³⁰Si in the d5/2–s1/2–d3/2 shell model with a Gaussian force, spin 2

³⁰Si is modelled as six protons and eight neutrons outside an inert ¹⁶O core, in the finite basis of the orbits 0d5/2, 1s1/2 and 0d3/2 at ε = 0, 0.9 and 5.1 MeV. They interact only through the force v exp(−r₁₂²/b²), for oscillator orbitals of length b, with v = −36, −24, 0 and 0 MeV in triplet-even, singlet-even, triplet-odd and singlet-odd states. Bound E, the lowest of the 7,812 levels with spin I = 2.

Bounds are rounded outwards (lower ones down, upper ones up). Gaps come from the printed numbers, and each set of other percentages is rounded to sum to 100%, counting any unlisted rest.

Diagonal elements of the interaction V, in MeV:
d5/2–d5/2, J = 0…5: −1.98, −1.74, −0.71, −1.44, −0.38, −2.82
d5/2–s1/2, J = 2, 3: −1.11, −2.78 (T = 0) and −1.11, 0 (T = 1)
d5/2–d3/2, J = 1…4: −3.80, −2.22, −1.25, −2.82 (T = 0) and 0, −0.36, 0, −1.51 (T = 1)
s1/2–s1/2, J = 0, 1: −1.95, −2.93
s1/2–d3/2, J = 1, 2: −2.78, −1.67 (T = 0) and 0, −0.74 (T = 1)
d3/2–d3/2, J = 0…3: −1.32, −1.64, −0.42, −2.36
Between J = 0 pairs in d5/2, s1/2, d3/2, V ≈ [−1.98, −0.64, −1.62; −0.64, −1.95, −0.52; −1.62, −0.52, −1.32].

Average over all determinants of protons (d5/2)⁶, neutrons (d5/2)⁶ (s1/2)². Pair counts times means of the unrounded V, isospin 0 then 1, are 21·(−2.2068) + 45·(−0.5953) for d5/2–d5/2, 6·(−2.0849) + 18·(−0.4633) for d5/2–s1/2 and 1·(−1.9530) for s1/2–s1/2. With Σε = 1.8, this centroid, taken without regard to spin, is −94.13.

H is the sum over 91 pairs of V + (ε₁ + ε₂)/13, whose lowest eigenvalues, with their (J, T), are at least −5.278 (1, 0), −3.713 (3, 0), −3.480 (2, 0), −3.451 (0, 1), −3.326 (1, 0) and −2.823 (5, 0). So E ≥ 91·(−5.278) ≥ −480.30. By Yang's bound one pair state holds at most 14·12/(2·24) = 7/2 pairs, so filling the multiplets gives E ≥ (21/2)·(−5.278) + (49/2)·(−3.713) + (35/2)·(−3.480) + (21/2)·(−3.451) + (21/2)·(−3.326) + (35/2)·(−2.823) ≥ −327.85.

Minimizing ⟨H⟩ over two-body density matrices that obey necessary conditions gives a lower bound. Coupled to good angular momentum, the matrix has 63 entries, with ⟨I²⟩ = 6 (which fixes the spin only on average) and ⟨T²⟩ ≥ 2. D, Q and G require ⟨O†O⟩ ≥ 0 for O = aa, a†a† and a†a, and T1 and T2 require ⟨O†O + OO†⟩ ≥ 0 for a†a†a† and a†a†a, in blocks labelled by the rank and isospin of O. Where a row's optimum clearly violates a block not yet imposed, one is named. The last row gives up isospin averaging, to fix exactly Z = 6 valence protons.
conditions | blocks, largest size | E ≥ | gap | violated eigenvalue | time
D | 10, 5 | −274.95 | 3305% | G(2, 0): −4.8 | 20 ms
DQ | 20, 5 | −177.36 | 1467% | G(2, 0): −2.1 | 30 ms
DG | 22, 8 | −108.73 | 175% | Q(3, 0): −0.20 | 40 ms
DQG | 32, 8 | −106.01 | 124% | T2(3/2, 1/2): −0.15 | 50 ms
+T1 | 45, 22 | −105.42 | 113% | T2(5/2, 1/2): −0.12 | 0.1 s
+T2 | 60, 66 | −103.48 | 76% | – | 0.6 s
+sharp Z | 64, 130 | −101.54 | 40% | – | 13 s
From above, diagonalization (44,334 states, 7 s) gives −99.44. So −101.54 ≤ E ≤ −99.44 MeV, with the lower bound from the +sharp Z row, whose own certificate isn't printed. Gaps to that upper bound are shares of 5.31 MeV, the trial state's gain below the centroid.

In the trial state, the DQG certificate's squares make up its gap of 6.57 MeV (G 82%, Q 18%). Of its 12 G blocks, these matter most. Listed, from unrounded values, are the lowest eigenvalue at the DQ optimum, the MeV lost if the block is dropped, its squares' value in the trial state, and the main transitions in its leading square.
block | eigenvalue | loss | value | transitions
(1, 0) | −1.99 | 12 | 0.28 | 59% d3/2→d5/2, 14% s1/2→s1/2, 13% d3/2→d3/2
(1, 1) | −0.83 | 8.2 | 2.11 | 48% d3/2→d5/2, 20% d5/2→d5/2, 15% s1/2→s1/2
(2, 1) | −0.65 | 2.8 | 0.90 | 28% d3/2→d5/2, 25% d3/2→s1/2, 17% s1/2→d5/2
(2, 0) | −2.11 | 1.6 | 0.69 | 53% d3/2→s1/2, 20% d3/2→d5/2, 10% s1/2→d5/2
(3, 0) | −1.18 | 1.6 | 0.73 | 50% d3/2→d5/2, 18% d3/2→d3/2, 15% d5/2→s1/2
(3, 1) | −0.34 | 0.16 | 0.52 | 34% d5/2→s1/2, 24% s1/2→d5/2, 20% d5/2→d5/2
(4, 0) | 0.03 | 0.049 | 0.10 | 81% d3/2→d5/2, 17% d5/2→d3/2
(0, 1) | −1.07 | 0.013 | 0.06 | 52% d5/2→d5/2, 27% s1/2→s1/2, 21% d3/2→d3/2

The orbits' occupations (uncertified), and the number of pairs in the fullest J = 0 isotriplet:
optimum | d5/2 | s1/2 | d3/2 | pairs
DQ | 7.66 | 2.34 | 4.00 | 10.81
DQG | 8.57 | 3.07 | 2.36 | 2.43
+T1 | 8.61 | 2.97 | 2.42 | 2.32
+T2 | 9.06 | 3.15 | 1.80 | 2.63
diagonalization | 9.55 | 3.22 | 1.23 | 2.43

With ⟨H⟩ ≤ −99.44 added, the last rung proves that the lowest state has, on average, 7.75 to 10.98 nucleons in d5/2, 1.68 to 4.00 in s1/2 and 0.22 to 3.04 in d3/2. So d5/2 holds at least 1.02 fewer than the 12 of simple filling.